Ground-state positivity for a multi-spin Ising model in a transverse field on a strip of three triangles

Each site has a spin ½ with Pauli matrices X, Y, Z, and a string is a product of these. Without a trial state, bound ⟨O⟩ from below in every ground state, for
  (a) H = 2Z₁Z₂Z₃ + 4Z₂Z₃Z₄ + 2Z₃Z₄Z₅ − 2X₁ − 2X₂ − 2X₃ − 5X₄ − 5X₅
    O = X₁
  (b) H = −4Z₁Z₂Z₃ − 3Z₂Z₃Z₄ − 4Z₃Z₄Z₅ − 2X₁ − 5X₂ − 5X₃ − 5X₄ − 2X₅
    O = X₄
  (c) H = −2Z₁Z₂Z₃ − 2Z₂Z₃Z₄ − 2Z₃Z₄Z₅ − X₁ − X₂ − X₃ − X₄ − X₅
    O = X₅

Lower bounds are rounded down. Percentages come from the rounded numbers as printed.

(a) No operator A can lower a ground state's energy E₀, so ⟨A†[H, A]⟩ = ⟨A†(H − E₀)A⟩ ≥ 0. Write Re for the Hermitian part. Squares have nonnegative means in any state. Take
  A₁ = 4Z₁ − 3iY₁
    [H, A₁] = −12X₁Z₂Z₃ + 16iY₁ − 12Z₁
    Re(A₁†[H, A₁]) = −96 − 36Z₁Z₂Z₃ + 100X₁
  A₂ = 2 + 3Z₁Z₂Z₃ − 2iY₁Z₂Z₃
    A₂†A₂ = 17 + 12Z₁Z₂Z₃ − 12X₁
Let W = Re(A₁†[H, A₁]) + 3A₂†A₂, and compare it with O term by term:
operator | coefficient in W | in 64·O
X₁ | 100 + 3·(−12) = 64 | 64
Z₁Z₂Z₃ | −36 + 3·12 = 0 | 0
1 | −96 + 3·17 = −45 | 0
So 64·O = W + 45. As ⟨W⟩ ≥ 0, ⟨O⟩ ≥ 45/64 ≥ 0.7031.

Numerically (uncertified) the mean is 0.932, of which the bound proves 75%.

(b) Take
  A₁ = 7Z₄ − 4iY₄
    [H, A₁] = 24Z₂Z₃X₄ + 32Z₃X₄Z₅ + 70iY₄ − 40Z₄
    Re(A₁†[H, A₁]) = −560 + 96Z₂Z₃Z₄ + 128Z₃Z₄Z₅ + 650X₄
  A₂ = 12 − 7X₄ − 4Z₂Z₃Z₄ − 5Z₃Z₄Z₅
    A₂² = 234 − 168X₄ − 96Z₂Z₃Z₄ − 120Z₃Z₄Z₅ + 40Z₂Z₅
Let W = Re(A₁†[H, A₁]) + A₂²:
operator | in W | in 482·O
X₄ | 650 − 168 = 482 | 482
Z₂Z₃Z₄ | 96 − 96 = 0 | 0
Z₃Z₄Z₅ | 128 − 120 = 8 | 0
Z₂Z₅ | 40 | 0
1 | −560 + 234 = −326 | 0
So 482·O = W + 326 − 8Z₃Z₄Z₅ − 40Z₂Z₅. As ⟨W⟩ ≥ 0 and no string's mean exceeds 1 in size, ⟨O⟩ ≥ (326 − 8 − 40)/482 = 139/241 ≥ 0.5767.

Numerically the mean is 0.909, of which the bound proves 63%.

(c) Take
  A₁ = 7Z₅ − 3iY₅
    [H, A₁] = 12Z₃Z₄X₅ + 14iY₅ − 6Z₅
    Re(A₁†[H, A₁]) = −84 + 36Z₃Z₄Z₅ + 116X₅
  A₂ = 9X₅ − 5Z₃Z₄Z₅ + 10iZ₃Z₄Y₅
    A₂†A₂ = 206 − 180Z₃Z₄Z₅ − 100X₅
Let W = 5Re(A₁†[H, A₁]) + A₂†A₂:
operator | in W | in 480·O
X₅ | 5·116 − 100 = 480 | 480
Z₃Z₄Z₅ | 5·36 − 180 = 0 | 0
1 | 5·(−84) + 206 = −214 | 0
So 480·O = W + 214. Thus ⟨O⟩ ≥ 107/240 ≥ 0.4458.

Numerically the mean is 0.652, of which the bound proves 68%.